Ground-state bootstrap of two coupled Kerr oscillators with one-photon driving

Bosonic modes a and b have, with no cut-off on the number of quanta,
  H = a†²a² − 3a†a + 0.25(a† + a) + b†²b² − 3b†b + 0.25(b† + b) − 0.5a†b†ab.
Bound its lowest eigenvalue E₀ on both sides.

Bounds, including derived ones, are rounded outwards (lower ones down, upper ones up). Widths and growth factors come from the printed numbers, and keep two significant digits.

Means are taken in a ground state, averaged over (a, b) → (b, a) and complex conjugation, so they are real. The equations of motion are
  [a, H] = 2a†a² − 0.5b†ab − 3a + 0.25
  [b, H] = −0.5a†ab + 2b†b² − 3b + 0.25
Stationarity, ⟨[O, H]⟩ = 0, gives
  O = a: 2⟨a†a²⟩ − 0.5⟨b†ab⟩ − 3⟨a⟩ + 0.25 = 0
  O = a²: 4⟨a†a³⟩ − ⟨b†a²b⟩ − 4⟨a²⟩ + 0.5⟨a⟩ = 0
  O = ab: 1.5⟨a†a²b⟩ + 1.5⟨b†ab²⟩ − 6.5⟨ab⟩ + 0.25⟨a⟩ + 0.25⟨b⟩ = 0
  O = b: −0.5⟨a†ab⟩ + 2⟨b†b²⟩ − 3⟨b⟩ + 0.25 = 0
No operator lowers the ground energy, so ⟨O†[H, O]⟩ ≥ 0:
  O = a: −2⟨a†²a²⟩ + 0.5⟨a†b†ab⟩ + 3⟨a†a⟩ − 0.25⟨a⟩ ≥ 0
  O = a†: 2⟨a†²a²⟩ − 0.5⟨a†b†ab⟩ + ⟨a†a⟩ − 0.5⟨b†b⟩ + 0.25⟨a⟩ − 3 ≥ 0
  O = a†a: −0.25⟨a⟩ ≥ 0
  O = a†b: 2.5⟨a†²b†a²b⟩ − 2.5⟨a†b†²ab²⟩ + 5⟨a†b†ab⟩ − 2.5⟨b†²b²⟩ − 0.25⟨a†ab⟩ + 0.25⟨b†ab⟩ − 0.25⟨b⟩ ≥ 0

For a short certificate, H equals −11.55 + v†Gv, where the positive pivots of G's Gaussian elimination show that it is a sum of squares:
  v = (b†b, a†a, b, a, b†, a†, 1), G = [1, −0.25, −0.146, 0.0193, 0.146, −0.0193, −2.05; −0.25, 1, 0.0193, −0.146, −0.0193, 0.146, −2.05; −0.146, 0.0193, 0.0599, 0.0008, 0, 0, 0.407; 0.0193, −0.146, 0.0008, 0.0599, 0, 0, 0.407; 0.146, −0.0193, 0, 0, 0.0401, −0.0008, −0.303; −0.0193, 0.146, 0, 0, −0.0008, 0.0401, −0.303; −2.05, −2.05, 0.407, 0.407, −0.303, −0.303, 11.4698], pivots ≈ 1.0, 0.94, 0.038, 0.038, 0.0062, 0.0062, 0.042
So E₀ ≥ −11.55.

By themselves, squares O†O with O above degree 2 add nothing, since their leading terms can't cancel. They count in the rows that impose both ⟨O†O⟩ ≥ 0 and ⟨O†[H, O]⟩ ≥ 0. The table has the least and greatest ⟨H⟩ that the constraints allow, for all O up to a degree, from exactly checked semidefinite duals. The width between them is relative to 3.82, the best upper bound's gain over the best coherent state, whose energy is about −7.434.

constraints | free moments | lower | upper | width | seconds
squares only | 21 | −11.337 | none | — | 0.02
both, degree 2 | 29 | −11.322 | −5.33 | 1.6 | 0.06
both, degree 3 | 66 | −11.300 | −11.10 | 0.052 | 0.4
both, degree 4 | 123 | −11.253379 | −11.210 | 0.011 | 4
both, degree 5 | 204 | −11.25332536 | −11.25332535 | 2.6×10⁻⁹ | 64

A trial state with 30 oscillator states a mode gives E₀ ≤ −11.25332535. With constraints left out at degree 4, each bound's distance from the opposite end of the best interval, [−11.25332536, −11.25332535], grows by the factor in brackets:

restriction | lower | upper
O above degree 2 only annihilates | −11.303 (×930) | −5.68 (×130)
O above degree 2 has at most one creation operator | −11.296 (×800) | −8.12 (×72)
no O above degree 2 mixes modes | −11.302 (×910) | −10.91 (×7.9)
⟨O†[H, O]⟩ ≥ 0 only to degree 3, stationarity kept | −11.25398 (×12) | −11.184 (×1.6)
⟨O†O⟩ only to degree 3 | −11.282 (×530) | −11.200 (×1.2)

With ⟨H⟩ at most the trial state's energy, the constraints bound other means, beside uncertified values.

mean of | certified at degree 4 | an optimum with squares only
a†a | [2.7838, 2.7928] | 2.72
a†²a² | [5.240, 5.279] | 4.90
a† + a | [−2.2764, −2.2728] | −2.15
a†² + a² | [1.1530, 1.1545] | 0.71
a†b + b†a | [2.3110, 2.3173] | 2.05
a†b† + ab | [2.902, 2.915] | 2.61
a†b†ab | [7.787, 7.837] | 7.44

The best coherent state, rounded to a = −1.5 and b = −1.5, gives E₀ ≤ −7.406. On the Fock states |2, 2⟩, |2, 3⟩, |3, 2⟩, |3, 3⟩, |4, 3⟩,
  H = [−10, 0.25√3, 0.25√3, 0, 0; 0.25√3, −10, 0, 0.25√3, 0; 0.25√3, 0, −10, 0.25√3, 0; 0, 0.25√3, 0.25√3, −10.5, 0.5; 0, 0, 0, 0.5, −9],
and the vector (0.44, −0.56, −0.56, 1, −0.24) gives E₀ ≤ −11.10. The ratio ⟨a†²a²⟩/⟨a†a⟩² is in [0.6718, 0.6813], so the number distribution is narrower than Poisson's.